Necessary and sufficient conditions for the well e^(−r) + 30e^(−3r/2) to bind

In the continuum in three dimensions, H = −∇² − g v(r) (ħ = 1, mass ½), with v(r) = e^(−r) + 30e^(−3r/2). For angular momenta ℓ = 0, 1, 2, 4, 5, 7 and 8, bound the coupling at which the first bound state appears.

Bounds and their coefficients are rounded outwards (lower bounds down, sufficient couplings up). The table of lower bounds and the errors come from the printed numbers.

With t = ln r and λ = ℓ + ½, a sector binds exactly when some w(t), which stands for √r times the radial function, has ∫(w′² + λ²w²) dt < g∫q w² dt, where q = r²v. Hölder's inequality and the sharp Sobolev inequality on the line then require g^p I(p) ≥ C(2λ)^(2p−1), with I(p) = ∫q^p dt and C = p^p Γ(p)²/((p − 1)^(p−1) Γ(2p)) (Glaser–Martin–Grosse–Thirring). p = 1 is Bargmann's condition.

I(1) = ∫ [r e^(−r) + 30r e^(−3r/2)] dr = 1 + 40/3 = 43/3 ≈ 14.3333, so g ≥ 6λ/43
I(5/4) = ∫ r^(3/2) (e^(−r) + 30e^(−3r/2))^(5/4) dr ≈ 21.1638, so g ≥ 0.22433λ^(6/5)
I(3/2) = ∫ r²(e^(−r) + 30e^(−3r/2))^(3/2) dr ≈ 31.9857, so g ≥ 0.25344λ^(4/3)
I(2) = ∫ [r³e^(−2r) + 60r³e^(−5r/2) + 900r³e^(−3r)] dr = 3/8 + 1152/125 + 200/3 = 228773/3000 ≈ 76.2577, so g ≥ 0.26445λ^(3/2)
I(3) = ∫ [r⁵e^(−3r) + 90r⁵e^(−7r/2) + 2700r⁵e^(−4r) + 27000r⁵e^(−9r/2)] dr = 40/243 + 691200/117649 + 10125/128 + 2560000/6561 ≈ 475.326, so g ≥ 0.24742λ^(5/3)
I(4) = ∫ [r⁷e^(−4r) + 120r⁷e^(−9r/2) + 5400r⁷e^(−5r) + 108000r⁷e^(−11r/2) + 810000r⁷e^(−6r)] dr ≈ 3153.96, so g ≥ 0.22896λ^(7/4)
I(6) = ∫ [r¹¹e^(−6r) + 180r¹¹e^(−13r/2) + 13500r¹¹e^(−7r) + 540000r¹¹e^(−15r/2) + 12150000r¹¹e^(−8r) + 145800000r¹¹e^(−17r/2) + 729000000r¹¹e^(−9r)] dr ≈ 151726, so g ≥ 0.20429λ^(11/6)
p → ∞ is Hardy's bound. q peaks at r ≈ 1.36, where dq/dr = −r(r − 2)e^(−r) − 15r(3r − 4)e^(−3r/2) vanishes, and q ≤ 15095/1963 gives g ≥ 0.13004λ².

The resulting lower bounds on g are:
ℓ | p = 1 | 5/4 | 3/2 | 2 | 3 | 4 | 6 | ∞
0 | 0.0697 | 0.0976 | 0.10057 | 0.0934 | 0.0779 | 0.0680 | 0.0573 | 0.0325
1 | 0.209 | 0.364 | 0.435 | 0.4858 | 0.4863 | 0.465 | 0.429 | 0.292
2 | 0.348 | 0.673 | 0.859 | 1.04 | 1.1393 | 1.1380 | 1.095 | 0.812
4 | 0.627 | 1.36 | 1.88 | 2.52 | 3.03 | 3.183 | 3.2196 | 2.63
5 | 0.767 | 1.73 | 2.46 | 3.41 | 4.24 | 4.52 | 4.6513 | 3.93
7 | 1.04 | 2.51 | 3.72 | 5.43 | 7.11 | 7.78 | 8.213 | 7.31
8 | 1.18 | 2.92 | 4.39 | 6.55 | 8.75 | 9.68 | 10.33 | 9.39

As v never rises, the s wave also needs √g ∫√v dr ≥ π/2 (Calogero–Cohn), and ∫√v dr ≈ 7.62670 gives g ≥ 0.042. Martin's s-wave condition is g² ∫v dr ∫r²v dr ≥ 1. Here ∫v dr = 1 + 20 = 21 and ∫r²v dr = 2 + 160/9 = 178/9 ≈ 19.7778, so g ≥ 0.049.

Any trial w gives a sufficient coupling, the left side's integral over the right's. Calogero's has a kink at r = R, and the Sobolev optimizers are smooth.
ℓ = 0: √min(r/R, R/r) with R = 1.2 gives 1/8.5203, or 0.118. √sech(ln(r/1.2)) gives (3π/8)/11.6277, or 0.10132.
ℓ = 1: min(r/R, R/r)^(3/2) with R = 1.3 gives 3/4.3933, or 0.683. sech(3 ln(r/1.3)/2) gives 4/7.99919, or 0.5001.
ℓ = 2: min(r/R, R/r)^(5/2) with R = 1.3 gives 5/2.8743, or 1.74. sech²(5 ln(r/1.3)/4) gives 8/6.95951, or 1.1496.
ℓ = 4: min(r/R, R/r)^(9/2) with R = 1.4 gives 9/1.6675, or 5.40. sech⁵(9 ln(r/1.3)/10) gives (1536/77)/6.17321, or 3.2314.
ℓ = 5: min(r/R, R/r)^(11/2) with R = 1.4 gives 11/1.3747, or 8.01. sech⁵(11 ln(r/1.3)/10) gives (512/21)/5.23299, or 4.6591.
ℓ = 7: min(r/R, R/r)^(15/2) with R = 1.4 gives 15/1.0155, or 14.78. sech⁸(15 ln(r/1.3)/16) gives (98304/2431)/4.87089, or 8.3020.
ℓ = 8: min(r/R, R/r)^(17/2) with R = 1.4 gives 17/0.89776, or 19.0. sech⁸(17 ln(r/1.3)/16) gives (32768/715)/4.359514, or 10.5125.

A validated node count gives the true thresholds, and relative errors are measured from the middle of its interval. The table has them for the better upper bound and for the best finite p above. Its last columns share out the latter's loss, unless that is negligible, between the two inequalities, in the true state (uncertified).
ℓ | between | upper bound's error | p | its error | Hölder's share | Sobolev's
0 | 0.101162 and 0.101163 | 0.16% | 3/2 | 0.59% | 84% | 16%
1 | 0.49452 and 0.49453 | 1.1% | 3 | 1.7% | 62% | 38%
2 | 1.14570 and 1.14571 | 0.34% | 3 | 0.56% | 64% | 36%
4 | 3.22621 and 3.22622 | 0.16% | 6 | 0.21% | 59% | 41%
5 | 4.65620 and 4.65621 | 0.062% | 6 | 0.11% | 66% | 34%
7 | 8.29613 and 8.29614 | 0.071% | 6 | 1.0% | 54% | 46%
8 | 10.50615 and 10.50616 | 0.060% | 6 | 1.7% | 53% | 47%